Free energy of the Ising model with couplings of both signs on the stacked trellis lattice with two types of bond

The infinite stacked trellis lattice has sites A and B in each cell (x,y,z). With a bare letter meaning cell 0, the bonds of type 1 are the translates of A–A(0,0,1), A–B, A–B(−1,0,0), A–B(0,−1,0) and B–B(0,0,1); those of type 2 are the translates of A–A(1,0,0) and B–B(1,0,0). Each site has a spin + or −, and δᵢⱼ is 1 for equal spins and 0 otherwise. The Boltzmann weight has a factor (3/2)^δᵢⱼ for each bond of type 1 and (3/4)^δᵢⱼ for each bond of type 2. Up to a shift of the energy's zero, that is H = −ΣJσᵢσⱼ with βJ₁ = 0.203 and βJ₂ = −0.144. Z sums these weights on a box of N sites with free boundaries. Bound p = lim (ln Z)/N, which is −βf per site.

Bounds are rounded outwards (lower ones down, upper ones up). Gaps and percentages come from the printed numbers.

The best product state found is uniform. By Gibbs–Bogoliubov, p is at least any state's entropy plus its mean log weight, here ln 2 + (5/4) ln(3/2) + (1/2) ln(3/4), so p ≥ 1.0561.

Order the sites by z, then y, then x, then letter, and write the weight as a product of one factor W per site, which depends on that site and on a few earlier ones, its shield. Summing over the last site turns its W into a number R(shield), and so on backwards, so each site multiplies Z by between min R and max R. Moving a positive factor from some sites in one W to their translates in another leaves p unchanged, and can make R more even. Each site is numbered 0, and its shield 1, 2, … is the first k of its list, but always includes those before the semicolon, with which it interacts.
A: B(−1,0,0), A(−1,0,0), B(0,−1,0), A(0,0,−1); B(0,0,−1), B(1,−1,0), A(1,0,−1), B(1,0,−1), A(0,1,−1), B(2,−1,0), A(2,0,−1), A(1,1,−1), B(2,0,−1), B(−2,0,0)
B: A, B(−1,0,0), B(0,0,−1); B(1,−1,0), A(1,0,−1), A(0,1,−1), B(1,0,−1), B(2,−1,0), A(1,1,−1), A(2,0,−1), B(0,1,−1), B(−1,1,−1), A(−1,1,−1), B(2,0,−1)
Shield states are listed up to reversing all spins.

With nothing moved, only the sites that interact with site 0 matter.
A: W = (3/2)^(δ₀₁ + δ₀₃ + δ₀₄) · (3/4)^δ₀₂, so R(++++) = 81/32 + 1 = 113/32, R(+++−) = R(++−+) = R(+−−−) = 27/16 + 3/2 = 51/16, R(++−−) = R(+−+−) = R(+−−+) = 9/8 + 9/4 = 27/8, R(+−++) = 27/8 + 3/4 = 33/8.
B: W = (3/2)^(δ₀₁ + δ₀₃) · (3/4)^δ₀₂, so R(+++) = 27/16 + 1 = 43/16, R(++−) = R(+−−) = 9/8 + 3/2 = 21/8, R(+−+) = 9/4 + 3/4 = 3.
Hence 51/16 × 21/8 ≤ e^(2p) ≤ 33/8 × 3, and 1.062 ≤ p ≤ 1.258.

At k = 3, move factors from 1,2 of B to 0,1 of A.
A: W = (3/2)^(δ₀₁ + δ₀₃ + δ₀₄) · (3/4)^δ₀₂ · (7/8)^δ₀₁, so R(++++) = 567/256 + 1 = 823/256, R(+++−) = R(++−+) = 189/128 + 3/2 = 381/128, R(++−−) = 63/64 + 9/4 = 207/64, R(+−++) = 189/64 + 3/4 = 237/64, R(+−+−) = R(+−−+) = 63/32 + 9/8 = 99/32, R(+−−−) = 21/16 + 27/16 = 3.
B: W = (3/2)^(δ₀₁ + δ₀₃) · (3/4)^δ₀₂ · (8/7)^δ₁₂, so R(+++) = 27/14 + 8/7 = 43/14, R(++−) = R(+−+) = 9/7 + 12/7 = 3, R(+−−) = 3/2 + 9/8 = 21/8.
Hence 381/128 × 21/8 ≤ e^(2p) ≤ 237/64 × 43/14, and 1.027 ≤ p ≤ 1.216.

At k = 5, move factors from 1,2 of A to 0,1 of B; 1,3 of A to 0,4 of B; 1,4 of A to 0,5 of B; 1,2 of B to 0,1 of A; 1,3 of B to 0,5 of A and 2,3 of B to 1,5 of A.
A: W = (3/2)^(δ₀₁ + δ₀₃ + δ₀₄) · (3/4)^δ₀₂ · (20/19)^δ₁₂ · (18/19)^(δ₁₃ + δ₁₄) · (16/17)^δ₀₁ · (14/13)^δ₀₅ · (28/29)^δ₁₅, so R(+++++) = 3.252, R(++++−) = 3.268, R(+++−+) = R(++−++) = 1.647 + 1.444 = 3.091, R(+++−−) = R(++−+−) = 3.195, R(++−−+) = 3.446, R(++−−−) = 1.1146 + 2.5506 ≈ 3.665, R(+−+++) = 3.614, R(+−++−) = 3.576, R(+−+−+) = R(+−−++) = 3.115, R(+−+−−) = R(+−−+−) = 3.154, R(+−−−+) = 3.097, R(+−−−−) = 3.229.
B: W = (3/2)^(δ₀₁ + δ₀₃) · (3/4)^δ₀₂ · (19/20)^δ₀₁ · (19/18)^(δ₀₄ + δ₀₅) · (17/16)^δ₁₂ · (13/14)^δ₁₃ · (29/28)^δ₂₃, so R(+++++) = 2.847, R(++++−) = R(+++−+) = 2.808, R(+++−−) = 2.777, R(++−++) = 2.859, R(++−+−) = R(++−−+) = 2.881, R(++−−−) = 1.1355 + 1.7758 ≈ 2.911, R(+−+++) = 2.908, R(+−++−) = R(+−+−+) = 2.830, R(+−+−−) = 1.985 + 0.776 = 2.761, R(+−−++) = 2.810, R(+−−+−) = R(+−−−+) = 2.788, R(+−−−−) = 2.774.
Hence, rounding outwards, 3.091 × 2.760 ≤ e^(2p) ≤ 3.666 × 2.912, and 1.071 ≤ p ≤ 1.184.

Next, arbitrary moved factors are optimized for each side separately, the lower one by a local search. The upper bound is then the Markov entropy decomposition, which replaces the entropy per site by that of a site given its shield. Gaps are relative to Δ = p − 1.0561, the gain over uniformly random states, which is 0.0595 at the midpoint of the best bounds.
k | shield states | p ≥ | p ≤ | gap/Δ | time
3 | 12 | 1.062 | 1.170 | 182% | 0.07 s
4 | 16 | 1.062 | 1.166 | 175% | 0.07 s
5 | 32 | 1.080 | 1.166 | 145% | 0.07 s
6 | 64 | 1.088 | 1.145 | 96% | 0.08 s
8 | 256 | 1.102 | 1.128 | 44% | 0.2 s
10 | 1,024 | 1.107 | 1.124 | 29% | 0.5 s
12 | 4,096 | 1.109 | 1.122 | 22% | 3 s
14 | 16,384 | 1.1112 | 1.1200 | 15% | 19 s

Adding B(1,−1,0) for A and A(0,1,−1) for B at k = 6 divides the gap by 1.5, while adding B(1,−1,0) for B at k = 4 removes 3.7% of it. The Bethe approximation, 1.1175, is not excluded by the bounds. At k = 8, the upper bound is 1.258 with nothing moved, no better with one-site factors and 1.128 with pairs, as with all factors.

The local distribution that attains the k = 14 upper bound has, uncertified, ⟨δᵢⱼ⟩ = 0.611 on type 1 and ⟨δᵢⱼ⟩ = 0.421 on type 2, against 0.500 and 0.500 in the product state. With the weight (3/4)^(δᵢⱼ) changed to w^(δᵢⱼ), the bounds on p are these.
w | product state ≥ | k = 8 ≥ | k = 8 ≤
2/5 | 0.866 | 0.849 | 0.948
3/5 | 0.953 | 1.005 | 1.047
2/3 | 0.997 | 1.050 | 1.083
3/4 | 1.056 | 1.102 | 1.128
4/5 | 1.088 | 1.133 | 1.155
5/6 | 1.108 | 1.152 | 1.173
10/11 | 1.152 | 1.196 | 1.214